Bounds on the spin states of an octahedral d⁵ complex

The cluster has seven orbitals and nine electrons, with model parameters in eV:
- ion A: orbitals xz, yz, xy, z² and x²−y² at ε = −19.6, with z² and x²−y² raised by 0.5; U = 6, J = 0.8
- ligand L: orbitals z² and x²−y² at ε = 0; no interaction
Each atom has Σ εᵢnᵢ + U Σ nᵢ↑nᵢ↓, plus Kanamori's (U − 5J/2)nᵢnⱼ − 2J Sᵢ·Sⱼ + J(c†ᵢ↑c†ᵢ↓cⱼ↓cⱼ↑ + h.c.) for each pair of its orbitals. The hopping −t Σσ (c†ᵢσ cⱼσ + h.c.) has t = 2.55 for A(z²)–L(z²) and A(x²−y²)–L(x²−y²). Ligand orbitals are named after the d orbitals whose symmetry they share.

E(S) is this finite model's lowest energy with total spin S, measured from −61 eV, the rounded minimum without hopping. Which spin is lowest, and how much of the Hilbert space does a proof need?

Bounds are rounded outwards (lower ones down, upper ones up, after a tiny safety margin that can shift even round values). Unless stated otherwise, differences and percentages come from the printed numbers, and those marked ≤ are rounded up.

Write n(s) for an atom with n electrons and spin s. The atomic multiplets used below are
- A: 5(5/2) at −61; 5(3/2) at −57.143 and −55.257; 5(1/2) at −54.953 and −53; 6(2) at −57 and −56.5; 6(1) at −54.046, −53.8, −53.236 and −51.154; 6(0) at −52.446; 7(3/2) at −49.4 and −48.9
- L: 0 for any filling

Sort the states of spin S into classes by the multiplet on each atom. If a state's parts have lengths xₖ, then ⟨H⟩ ≥ Σ fₖxₖ² − 2Σ τₖₗxₖxₗ, where fₖ is class k's atomic energy and τₖₗ, for l < k, is the norm of the hopping between two classes. So this comparison matrix's lowest eigenvalue bounds E(S) from below. H also conserves the parity of the electron count in each of {A(z²), L(z²)}, {A(x²−y²), L(x²−y²)}, A(xz), A(yz) and A(xy), so each parity sector can have its own matrix, and E(S) is at least the least of their bounds. Numerically a lowest state lies in (even, even, even, even, odd) for S = 1/2, (even, odd, odd, even, odd) for S = 3/2 and (odd, odd, odd, odd, odd) for S = 5/2. There the matrix has 20 classes for S = 1/2, 10 classes for S = 3/2 and three classes for S = 5/2, of which the table lists the main ones.

class | A L | f | τ to earlier rows, S = 1/2 | τ to earlier rows, S = 3/2 | τ to earlier rows, S = 5/2 | x² at the bound, S = 5/2 | true weight
1 | 5(5/2) 4(0) | 0 | no such state | no such state | – | 0.713 | 0.713
2 | 5(3/2) 4(0) | 3.857 | no such state | – | no such state | – | –
3 | 6(2) 3(1/2) | 4 | no such state | 2.49 to 2 | no such state | – | –
4 | 6(2) 3(1/2) | 4.5 | no such state | no such state | 3.61 to 1 | 0.271 | 0.271
5 | 5(3/2) 4(0) | 5.743 | no such state | 1.38 to 3 | no such state | – | –
6 | 5(1/2) 4(0) | 6.047 | – | no such state | no such state | – | –
7 | 6(1) 3(1/2) | 6.954 | 3.96 to 6 | no such state | no such state | – | –
8 | 6(1) 3(1/2) | 7.2 | no such state | 2.49 to 2, 1.38 to 5 | no such state | – | –
9 | 6(1) 3(1/2) | 7.764 | no such state | 2.00 to 2, 0.861 to 5 | no such state | – | –
10 | 5(1/2) 4(0) | 8 | 1.36 to 7 | no such state | no such state | – | –
11 | 6(0) 3(1/2) | 8.554 | 2.29 to 6, 0.783 to 10 | no such state | no such state | – | –
12 | 6(1) 3(1/2) | 9.846 | 0.201 to 6, 2.81 to 10 | no such state | no such state | – | –
13 | 7(3/2) 2(1) | 11.6 | 3.75 to 7, 1.81 to 12 | no such state | no such state | – | –
14 | 7(3/2) 2(0) | 12.1 | no such state | 3.49 to 3, 2.55 to 8, 1.63 to 9 | no such state | – | –
the rest | … | … | … | … | … | 0.016 | 0.016

With their entries unrounded, the whole matrices' lowest eigenvalues are at least −0.7648, −1.2675 and −2.2243. Next, keep all states below a cut in f. Alone they give an upper bound. Keeping their coupling to the rest, whose own block is replaced by floors from its comparison matrix, gives a lower bound. For S = 5/2 the cuts keep 1, 11, 11 and 21 of 21 states. The last row is a verified diagonalization, and the others took 1.2 s in all.

method | E(1/2) | E(3/2) | E(5/2)
classes by charge alone | ≥ −0.641 | ≥ −1.640 | ≥ −2.385
classes by multiplet | ≥ −1.515 | ≥ −1.885 | ≥ −2.225
classes by multiplet and parity | ≥ −0.765 | ≥ −1.268 | ≥ −2.225
cut at 1 eV | ≥ −0.765 | ≥ −1.268 | [−2.225, 0.001]
cut at 6 eV | ≥ −0.765 | [−1.268, 1.220] | [−2.225, −2.000]
cut at 10 eV | [−0.765, 1.834] | [−0.939, 0.365] | [−2.225, −2.000]
cut at 16 eV | [−0.016, 0.335] | [−0.656, −0.595] | [−2.225, −2.224]
all states | [0.0946, 0.0947] | [−0.6556, −0.6555] | [−2.2243, −2.2242]

For S = 5/2 the multiplet bound in the sector shown is tight to 10⁻⁶ eV before rounding. Finer classes needn't help: for S = 1/2 and 3/2, splitting the charge classes by multiplet lowers the bound. The ground state is a sextet, and the quartet is 1568.6 to 1568.8 meV higher. Given its upper bound, the rows down to classes by charge alone already exclude the other spins shown.

With every hopping scaled, the bound by multiplet and parity and a numerical eigenvector give these brackets.

factor | E(1/2) | E(3/2) | E(5/2) | width/|E(5/2)|
0.25 | [5.192, 5.232] | [3.111, 3.132] | [−0.17622, −0.17621] | ≤0.01%
0.5 | [3.526, 3.759] | [1.923, 2.055] | [−0.66134, −0.66133] | ≤0.01%
1.5 | [−5.597, −4.072] | [−5.022, −3.784] | [−4.20316, −4.20315] | ≤0.01%
2 | [−10.675, −8.513] | [−9.026, −7.137] | [−6.38595, −6.38594] | ≤0.01%